A sum of squares for the cluster model in a field on a graph of six sites and eight bonds

Each site has a spin ½ with Pauli matrices X, Y, Z, and a string is a product of these. Enclose the lowest eigenvalue E₀ of
  (a) H = −2X₁Z₂ − Z₁X₂Z₃Z₄Z₅Z₆ − Z₂X₃Z₆ − Z₂X₄Z₆ − Z₂X₅Z₆ − 2Z₂Z₃Z₄Z₅X₆ − 3Y₁ − 3Y₂ − Y₃ − Y₄ − Y₅ − 3Y₆
  (b) H = −X₁Z₂ − 2Z₁X₂Z₃Z₄Z₅Z₆ − 2Z₂X₃Z₆ − 2Z₂X₄Z₆ − 2Z₂X₅Z₆ − Z₂Z₃Z₄Z₅X₆ − 2Y₁ − 3Y₂ − 3Y₃ − 3Y₄ − 3Y₅ − 3Y₆

Bounds are rounded outwards (lower ones down, upper ones up). Unless stated otherwise, percentages come from the rounded numbers as printed.

(a) Giving each term its own lowest eigenvalue, E₀ ≥ −20. The aim is to write the energy as a constant plus squares A†A, whose means cannot be negative. H is unchanged by the site permutations (3 4 5) and (3 4). Average the ground state over the group that these generate, and write ≃ between operators that then have equal means. Then H ≃ −2X₁Z₂ − Z₁X₂Z₃Z₄Z₅Z₆ − 3Z₂X₃Z₆ − 2Z₂Z₃Z₄Z₅X₆ − 3Y₁ − 3Y₂ − 3Y₃ − 3Y₆. In A†A, two strings with real coefficients leave a cross term only if they commute, and a relative factor i reverses that. Take
  A₁ = 6Z₂Z₃Z₄Z₅X₆ + 6Z₁ − 3iZ₂X₃X₆ + 3iZ₂X₅X₆ − 4iZ₂Z₃Z₆ + 4iZ₂Z₅Z₆ − 6Z₁Y₂Y₆ + 6iZ₂Z₃Z₄X₅X₆
    A₁†A₁ = 194 + 72Z₁Z₂Z₃Z₄Z₅X₆ + 36Y₃Z₄Z₅ − 36Z₃Z₄Y₅ − 48Z₄Z₅Y₆ + 48Z₃Z₄Y₆ − 72Z₁X₂Z₃Z₄Z₅Z₆ − 72Y₅ − 72Y₂Y₆ − 18X₃X₅ − 24Y₃Y₆ − 24Y₅Y₆ + 36Z₃Z₄ − 32Z₃Z₅ − 48Z₃Z₄Y₅Y₆ ≃ 194 + 72Z₁Z₂Z₃Z₄Z₅X₆ − 72Z₁X₂Z₃Z₄Z₅Z₆ − 72Y₃ − 72Y₂Y₆ − 18X₃X₄ − 48Y₃Y₆ + 4Z₃Z₄ − 48Y₃Z₄Z₅Y₆
  A₂ = Z₂X₄Z₆ + Z₂X₅Z₆ + 4Y₂ − 4Y₃
    A₂² = 34 + 2X₄X₅ − 8Z₂Y₃X₄Z₆ − 8Z₂Y₃X₅Z₆ − 32Y₂Y₃ ≃ 34 + 2X₃X₄ − 16Z₂Y₃X₄Z₆ − 32Y₂Y₃
  A₃ = 9 − Z₂X₄Z₆ − 2Z₂X₅Z₆ − 2Z₂Z₃Z₄Z₅X₆ − 3Y₂ − 2Y₅ − 3Y₆
    A₃² = 112 − 18Z₂X₄Z₆ − 36Z₂X₅Z₆ − 36Z₂Z₃Z₄Z₅X₆ − 54Y₂ − 36Y₅ − 54Y₆ + 4X₄X₅ + 4Z₃Y₄Z₅Y₆ + 4Z₂X₄Y₅Z₆ + 8Z₃Z₄Y₅Y₆ + 12Y₂Y₅ + 18Y₂Y₆ + 12Y₅Y₆ ≃ 112 − 54Z₂X₃Z₆ − 36Z₂Z₃Z₄Z₅X₆ − 54Y₂ − 36Y₃ − 54Y₆ + 4X₃X₄ + 12Y₃Z₄Z₅Y₆ + 4Z₂Y₃X₄Z₆ + 12Y₂Y₃ + 18Y₂Y₆ + 12Y₃Y₆
  A₄ = Z₂Z₃Z₄Z₅X₆ − 4Z₁ − 3iX₁ + 2iY₁Z₂
    A₄†A₄ = 30 − 8Z₁Z₂Z₃Z₄Z₅X₆ − 24Y₁ − 16X₁Z₂
Let W = A₁†A₁ + A₂² + 4A₃² + 9A₄†A₄, and compare it with the energy term by term:
operator | coefficient in W | in 72H
X₁Z₂ | 9·(−16) = −144 | −144
Z₁X₂Z₃Z₄Z₅Z₆ | −72 | −72
Z₂X₃Z₆ | 4·(−54) = −216 | −216
Z₂Z₃Z₄Z₅X₆ | 4·(−36) = −144 | −144
Y₁ | 9·(−24) = −216 | −216
Y₂ | 4·(−54) = −216 | −216
Y₃ | −72 + 4·(−36) = −216 | −216
Y₆ | 4·(−54) = −216 | −216
Z₁Z₂Z₃Z₄Z₅X₆ | 72 + 9·(−8) = 0 | 0
Y₂Y₆ | −72 + 4·18 = 0 | 0
X₃X₄ | −18 + 2 + 4·4 = 0 | 0
Y₃Y₆ | −48 + 4·12 = 0 | 0
Z₃Z₄ | 4 | 0
Y₃Z₄Z₅Y₆ | −48 + 4·12 = 0 | 0
Z₂Y₃X₄Z₆ | −16 + 4·4 = 0 | 0
Y₂Y₃ | −32 + 4·12 = 16 | 0
1 | 194 + 34 + 4·112 + 9·30 = 946 | 0
So 72H ≃ W − 946 − 4Z₃Z₄ − 16Y₂Y₃. As ⟨W⟩ ≥ 0 and no string's mean exceeds 1 in size, E₀ ≥ (−946 − 4 − 16)/72 = −161/12 ≥ −13.4167.

For an upper bound, start from the state with Y₁ = Y₂ = Y₃ = Y₄ = Y₅ = Y₆ = 1. With c = cos θ and s = sin θ, U = exp(iθG/2) has U†PU = cP + i·sPG if P anticommutes with G. Apply U in turn for
  G = X₁X₂, c₁ = 24/25, s₁ = −7/25
  G = Z₂Z₃Z₄X₅X₆, c₂ = 40/41, s₂ = −9/41
Only products of the fixed strings have nonzero means in the starting state, so ⟨X₁Z₂⟩ = −s₁ = 7/25, ⟨Z₁X₂Z₃Z₄Z₅Z₆⟩ = ⟨Z₂X₃Z₆⟩ = ⟨Z₂X₄Z₆⟩ = ⟨Z₂X₅Z₆⟩ = 0, ⟨Z₂Z₃Z₄Z₅X₆⟩ = −s₂ = 9/41, ⟨Y₁⟩ = c₁ = 24/25, ⟨Y₂⟩ = c₁c₂ = 192/205, ⟨Y₃⟩ = ⟨Y₄⟩ = ⟨Y₅⟩ = ⟨Y₆⟩ = c₂ = 40/41. This gives ⟨H⟩ = −2·(7/25) − 2·(9/41) − 3·(24/25) − 3·(192/205) − 40/41 − 40/41 − 40/41 − 3·(40/41) ≤ −12.5424.

Hence −13.4167 ≤ E₀ ≤ −12.5424, a gap of 7.0% of the trial energy's depth below the spectrum's mean (at 0). Numerically (uncertified) E₀ ≈ −12.8286, so the lower bound has 67% of the slack. Of the unrounded lower bound's slack in the ground state, in shares rounded to add up, the squares in turn hold 19%, 5%, 33%, 31%, and the leftover terms 12%.

(b) Term by term, E₀ ≥ −27. Average as before. Then H ≃ −X₁Z₂ − 2Z₁X₂Z₃Z₄Z₅Z₆ − 6Z₂X₃Z₆ − Z₂Z₃Z₄Z₅X₆ − 2Y₁ − 3Y₂ − 9Y₃ − 3Y₆. Take
  A₁ = 2Z₁ + 2iX₁ − iY₁Z₂
    A₁†A₁ = 9 − 8Y₁ − 4X₁Z₂
  A₂ = 8 − 2Z₁X₂Z₃Z₄Z₅Z₆ − 7Y₃ − Y₅ − Y₆ − 2iZ₂Z₃Z₆ + 2iZ₂Z₄Z₆
    A₂†A₂ = 127 − 32Z₁X₂Z₃Z₄Z₅Z₆ − 112Y₃ − 16Y₅ − 16Y₆ + 8Z₁Y₂Z₄Z₅ − 8Z₁Y₂Z₃Z₅ + 14Y₃Y₅ + 14Y₃Y₆ − 28Z₂X₃Z₆ + 2Y₅Y₆ − 4Z₂Z₃X₆ + 4Z₂Z₄X₆ − 8Z₃Z₄ ≃ 127 − 32Z₁X₂Z₃Z₄Z₅Z₆ − 128Y₃ − 16Y₆ + 14Y₃Y₄ + 16Y₃Y₆ − 28Z₂X₃Z₆ − 8Z₃Z₄
  A₃ = 12 − 4Z₂X₄Z₆ − 4Z₂X₅Z₆ − 2Z₂Z₃Z₄Z₅X₆ − 6Y₂ − 4Y₆ + 4iZ₂X₄X₆ − 4iZ₂X₅X₆ − 2iZ₂Z₃Z₆ + 4iZ₂Z₄Z₆ − 2iZ₂Z₅Z₆ − 3iZ₂Z₃Z₄X₅X₆ + 3iZ₂Z₃X₄Z₅X₆
    A₃†A₃ = 306 − 128Z₂X₄Z₆ − 64Z₂X₅Z₆ − 48Z₂Z₃Z₄Z₅X₆ − 144Y₂ − 96Y₆ − 8Z₃Y₄Z₅Y₆ − 20Y₄ + 8Z₃Z₅Y₆ + 4Z₃Z₄Y₅Y₆ + 4Y₅ − 16Z₃Z₄Y₆ + 16Z₃Y₄Z₅ − 16Z₃Z₄Y₅ + 8Z₄Z₅Y₆ + 48Y₂Y₆ + 48X₂X₄X₆ − 48X₂X₅X₆ − 24X₂Z₃Z₆ + 48X₂Z₄Z₆ − 24X₂Z₅Z₆ − 36X₂Z₃Z₄X₅X₆ + 36X₂Z₃X₄Z₅X₆ − 16Z₂Z₃X₆ + 32Z₂Z₄X₆ − 16Z₂Z₅X₆ + 24Z₂Z₃Z₄X₅Z₆ − 24Z₂Z₃X₄Z₅Z₆ − 32Y₄Y₆ + 32Z₃Z₅ − 16Y₅Y₆ + 8Z₃Z₄ − 16Z₄Z₅ − 18Y₄Y₅ ≃ 306 − 192Z₂X₃Z₆ − 48Z₂Z₃Z₄Z₅X₆ − 144Y₂ − 96Y₆ − 4Y₃Z₄Z₅Y₆ − 16Y₃ + 48Y₂Y₆ − 48Y₃Y₆ + 24Z₃Z₄ − 18Y₃Y₄
Let W = 12A₁†A₁ + 3A₂†A₂ + A₃†A₃:
operator | in W | in 48H
X₁Z₂ | 12·(−4) = −48 | −48
Z₁X₂Z₃Z₄Z₅Z₆ | 3·(−32) = −96 | −96
Z₂X₃Z₆ | 3·(−28) − 192 = −276 | −288
Z₂Z₃Z₄Z₅X₆ | −48 | −48
Y₁ | 12·(−8) = −96 | −96
Y₂ | −144 | −144
Y₃ | 3·(−128) − 16 = −400 | −432
Y₆ | 3·(−16) − 96 = −144 | −144
Y₃Y₄ | 3·14 − 18 = 24 | 0
Y₃Y₆ | 3·16 − 48 = 0 | 0
Z₃Z₄ | 3·(−8) + 24 = 0 | 0
Y₃Z₄Z₅Y₆ | −4 | 0
Y₂Y₆ | 48 | 0
1 | 12·9 + 3·127 + 306 = 795 | 0
So 48H ≃ W − 795 − 12Z₂X₃Z₆ − 32Y₃ − 24Y₃Y₄ + 4Y₃Z₄Z₅Y₆ − 48Y₂Y₆. Thus E₀ ≥ (−795 − 12 − 32 − 24 − 4 − 48)/48 = −305/16 = −19.0625.

For an upper bound, start from the state with Y₁ = Y₂ = Y₃ = Y₄ = Y₅ = Y₆ = 1. Apply U in turn for
  G = Z₂Z₄Z₆, c₁ = 40/41, s₁ = 9/41
  G = Z₂Z₃Z₆, c₂ = 40/41, s₂ = 9/41
  G = Z₂Z₅Z₆, c₃ = 40/41, s₃ = 9/41
Then ⟨X₁Z₂⟩ = ⟨Z₁X₂Z₃Z₄Z₅Z₆⟩ = 0, ⟨Z₂X₃Z₆⟩ = s₂ = 9/41, ⟨Z₂X₄Z₆⟩ = s₁ = 9/41, ⟨Z₂X₅Z₆⟩ = s₃ = 9/41, ⟨Z₂Z₃Z₄Z₅X₆⟩ = −s₁s₂s₃ = −729/68921, ⟨Y₁⟩ = 1, ⟨Y₂⟩ = ⟨Y₆⟩ = c₁c₂c₃ = 64000/68921, ⟨Y₃⟩ = c₂ = 40/41, ⟨Y₄⟩ = c₁ = 40/41, ⟨Y₅⟩ = c₃ = 40/41. This gives ⟨H⟩ = −2·(9/41) − 2·(9/41) − 2·(9/41) + 729/68921 − 2 − 3·(64000/68921) − 3·(40/41) − 3·(40/41) − 3·(40/41) − 3·(64000/68921) ≤ −17.6585.

Hence −19.0625 ≤ E₀ ≤ −17.6585, a gap of 8.0% of the trial energy's depth below the spectrum's mean (at 0). Numerically E₀ ≈ −17.9335, so the lower bound has 80% of the slack. The squares hold 9%, 38%, 22%, and the leftover terms 31%.